Moment hierarchy for a Kitaev–Heisenberg-type model on a bond-depleted checkerboard lattice, K = (1, 1), J = −0.1

Spins 1/2 with Pauli matrices σ = (X, Y, Z) sit on an infinite checkerboard lattice with 1/2 of its bonds removed. Its 2D cell has four sites (A1 to A4), and A4(1,0) is A4 shifted by (1,0) cells. Each cell's six bonds form two symmetry classes:
class 1, K₁ = 1: x-bonds A1–A4, A2–A3 (making dimers)
class 2, K₂ = 1: y-bonds A1–A2, A3–A4(1,0); z-bonds A1–A2(−1,−1), A3–A4(0,1) (making chains)
H = Σ K σᵞᵢσᵞⱼ + J Σ σᵢ·σⱼ counts each bond once, with J = −0.1. Here γ is the bond's own axis. Bound the ground-state energy per site, e.

Bounds and proved ranges are rounded outwards (lower ends down, upper ends up). Gaps and percentages come from the printed numbers.

Let k₁, k₂ be the means of ⟨σᵞσᵞ⟩ over each class and c₁, c₂ those of ⟨σ·σ⟩ over each class. Then e = 0.5 k₁ + k₂ − 0.05 c₁ − 0.1 c₂. A symmetry that permutes the bonds' axes permutes X, Y and Z with them, by a rotation that includes time reversal if the permutation is odd. One bond is diagonal in Bell states, with levels −0.7, −1.1, 0.9, 0.9. Term by term, e ≥ −(3/2) × 1.1 = −1.6500.

Any state bounds e from above. These repeat a unit along the given cell vectors, perhaps with commuting or disjoint gates on top, so that interval arithmetic can evaluate them on the infinite lattice.
optimized unit | repeated by | e ≤
four unentangled spins | (1,0) (0,1) | −0.55 + 10⁻⁶
four spins with 6 commuting gates exp(−iθSᶻSᶻ), one a bond, in local axes | (1,0) (0,1) | −0.7749
one 16-site cluster | (2,0) (0,2) | −0.7732
one 16-site cluster joined by four 4-site gates | (2,0) (0,2) | −0.8022

The matrix ⟨P†Q⟩ over any list of operators is positive semidefinite in every state. A ground state averaged over symmetries keeps its energy, so entries can be equated under translations and 4 point operations, and many vanish or coincide by spin symmetries and time reversal. Optimizing over the remaining entries, or moments, is a semidefinite program, whose dual certificate is verified in interval arithmetic. The list is centred on A1, with 1 included, and reach is the sum of an operator's sites' distances from the centre, in bonds. For example, with A1, A4, A2, A2(−1,−1) as sites 0 to 3, the matrix's real part includes
P \ Q | X₀ | X₁ | X₂ | iZ₀Y₂ | iZ₀Y₃
X₀ | 1 | k₁ | ⟨X₀X₂⟩ | k₂ | ⟨Y₀Y₃⟩
X₁ | k₁ | 1 | ⟨X₁X₂⟩ | 0 | 0
X₂ | ⟨X₀X₂⟩ | ⟨X₁X₂⟩ | 1 | −⟨Y₀Y₃⟩ | 0
iZ₀Y₂ | k₂ | 0 | −⟨Y₀Y₃⟩ | 1 | ⟨Y₂Y₃⟩
iZ₀Y₃ | ⟨Y₀Y₃⟩ | 0 | 0 | ⟨Y₂Y₃⟩ | 1

rung | operators added (how many) | moments | e ≥ | relative gap to −0.8022 | uncertified k₁, k₂, c₁, c₂ | seconds
1 | X, Y, Z to reach 1 (12); H's own bond strings to reach 1 (9) | 15 | −0.9527 | 19% | −0.58, −0.58, 0.58, 0.58 | <0.1
2 | X, Y, Z to reach 3 (66); H's own bond strings to reach 3 (27) | 330 | −0.9527 | 19% | −0.58, −0.58, 0.58, 0.58 | <0.1
3 | other Pauli strings on bonds to reach 1 (18) | 330 | −0.8989 | 12% | −0.55, −0.56, 0.46, 0.45 | <0.1
4 | products of spins two steps apart to reach 2 (81) | 825 | −0.8840 | 10% | −0.54, −0.55, 0.44, 0.43 | 0.3
5 | three-spin products to reach 2 (81) | 1365 | −0.8839 | 10% | −0.54, −0.55, 0.44, 0.43 | 1
6 | other Pauli strings on bonds to reach 5 (126); three-spin products to reach 3 (243) | 3870 | −0.8627 | 7.5% | −0.53, −0.53, 0.41, 0.42 | 12
Three-spin products live on connected triples.

Starting from rung 5's −0.8839, each group of operators is either dropped or extended by one shell, and the extensions' gains were used to choose rung 6:
operators | e ≥ if dropped | next reach (how many) | moments | e ≥ if extended
X, Y, Z | −0.9127 | 4 (126) | 2772 | −0.8779
H's own bond strings | −0.8839 | 5 (63) | 2391 | −0.8808
other Pauli strings on bonds | −0.9085 | 3 (54) | 1581 | −0.8780
products of spins two steps apart | −0.8989 | not run | – | –
three-spin products | −0.8840 | 3 (243) | 2505 | −0.8667
Dropping X, Y, Z costs most, 0.0288 or 35% of that rung's gap. Of the extensions that were run, that of three-spin products gains most, 0.0172 or 21% of that rung's gap.

Rung 6 raises the −1.6500 found by hand to −0.8627, with a separate certificate that isn't printed. So −0.8627 ≤ e ≤ −0.8022, which is 0.2522 to 0.3127 below the unentangled state's −0.55. Diagonalizing 16 sites with periods (2,0) (0,2) gives an uncertified −0.8546. Minimizing and maximizing a mean under rung 5 and e ≤ −0.8022 bounds it too.
symmetry-averaged mean | rung 6, uncertified | best trial state | proved range
k₁ | −0.533 | −0.435 | −0.880 to −0.131
k₂ | −0.534 | −0.524 | −0.678 to −0.290
c₁ | 0.413 | 0.665 | not run
c₂ | 0.416 | 0.278 | −0.703 to 0.892

At other values of J, rung 5 and a state with commuting gates, its repeating unit and angles chosen afresh for each row, give these bounds, beside the rung's uncertified means:
J | e ≥ | e ≤ | relative gap | k₁ | k₂ | c₁ | c₂
−0.7 | −1.3426 | −1.1781 | 14% | −0.51 | −0.51 | 0.55 | 0.55
−0.5 | −1.1816 | −1.0382 | 14% | −0.53 | −0.53 | 0.53 | 0.53
−0.3 | −1.0276 | −0.9021 | 14% | −0.53 | −0.54 | 0.50 | 0.50
0.1 | −1.0481 | −0.9182 | 14% | −0.54 | −0.55 | −1.50 | −1.50
0.3 | −1.5112 | −1.3261 | 14% | −0.54 | −0.54 | −1.55 | −1.56
0.7 | −2.4511 | −2.1518 | 14% | −0.53 | −0.54 | −1.57 | −1.57